Where the heavier nuclei go in HeH₄⁵⁺ as a piece of the face-centred cubic lattice

Sites 1–5 are fixed at (0,1,1), (1,1,0), (1,1,2), (2,0,0) and (2,2,2), in units of 1.8/√2. Arrangement I has He on 1; II has He on 2; III has He on 4. The other sites hold protons. An electron in ℝ³ has H = −½Δ − Σ Zᵢ/rᵢ in atomic units, Zᵢ being the 5 charges and rᵢ its distances to them. How do I, II and III rank by the ground energy E, and by E + U with the nuclear repulsion U?

Bounds are rounded outwards (lower ones down, upper ones up). Differences and the percentage come from the printed bounds.

First, each one's point group, its repulsion, and the upper bound from an atomic orbital exp(−Zᵢrᵢ) on the best site:
I (C₂): U = 6/1.8 + 1/√6.48 + 6/√9.72 + 1/3.6 is in [5.92844, 5.92845]. Site 1 feels the potential 2/1.8 + 2/3.12 ≈ 1.75, and gives E ≤ −3.74.
II (C₁): U = 6/1.8 + 2/√6.48 + 5/√9.72 + 1/3.6 is in [6.00053, 6.00054]. Site 2 feels the potential 2/1.8 + 1/2.55 + 1/3.12 ≈ 1.82, and gives E ≤ −3.82.
III (C₁): U = 5/1.8 + 1/√6.48 + 6/√9.72 + 2/3.6 is in [5.65067, 5.65068]. Site 4 feels the potential 1/1.8 + 2/3.12 + 1/3.6 ≈ 1.47, and gives E ≤ −3.47.

By Lieb's monotonicity theorem, E can't fall if none of the 10 distances shrinks. No matching of equal nuclei does that for any two of I, II and III.

Write E = −k²/2. Relative to −½Δ + k²/2, each k/rᵢ has the eigenvalue 1/n on the nth shell of Sturmians (hydrogen orbitals with exponent k) about its site. Raising these to 1/(N+1) past shell N can only strengthen the attraction, and dropping them only weaken it, so finite matrices enclose E (Birman–Schwinger). The table has these enclosures, and how many of the 3 pairs they order.
N | I | II | III | by E | by E+U | time
2 | [−5.57, −2.48] | [−5.57, −2.48] | [−5.57, −2.29] | 0 | 0 | 90 ms
4 | [−4.20, −3.30] | [−4.22, −3.37] | [−4.07, −2.99] | 0 | 0 | 0.1 s
6 | [−3.94, −3.64] | [−3.98, −3.70] | [−3.71, −3.32] | 0 | 0 | 0.4 s
9 | [−3.86, −3.75] | [−3.900, −3.806] | [−3.59, −3.45] | 2 | 0 | 4.2 s

N = 9 leaves open I/II in E, and I/II, I/III, II/III in E + U. The ground state is invariant under its point group, and the same shells give a floor ρ under the second invariant level. So an invariant Gaussian trial function with variance σ² has Temple's E ≥ ⟨H⟩ − σ²/(ρ − ⟨H⟩).
I: 295 functions (14 s) give E ≤ ⟨H⟩ ≤ −3.811929 and σ² ≤ 0.000121; with ρ = −2.77, E(I) ≥ −3.811929 − 0.000121/1.041929 ≥ −3.81205.
II: 565 functions (25 s) give E ≤ ⟨H⟩ ≤ −3.862530 and σ² ≤ 0.000138; with ρ = −2.82, E(II) ≥ −3.862530 − 0.000138/1.04253 ≥ −3.86267.
III: 565 functions (23 s) give E ≤ ⟨H⟩ ≤ −3.533326 and σ² ≤ 0.000107; with ρ = −2.88, E(III) ≥ −3.533326 − 0.000107/0.653326 ≥ −3.53349.

With the best bounds above, the differences in E are I − II in [0.05048, 0.05075] and III − I in [0.27843, 0.27873]. So II < I < III. The widest enclosure is 0.050% of the least difference between II and III, 0.32904. The differences in E + U are III − I in [0.00065, 0.00097] and II − III in [0.02050, 0.02083]. So I < III < II. I beats III although its nuclei repel more.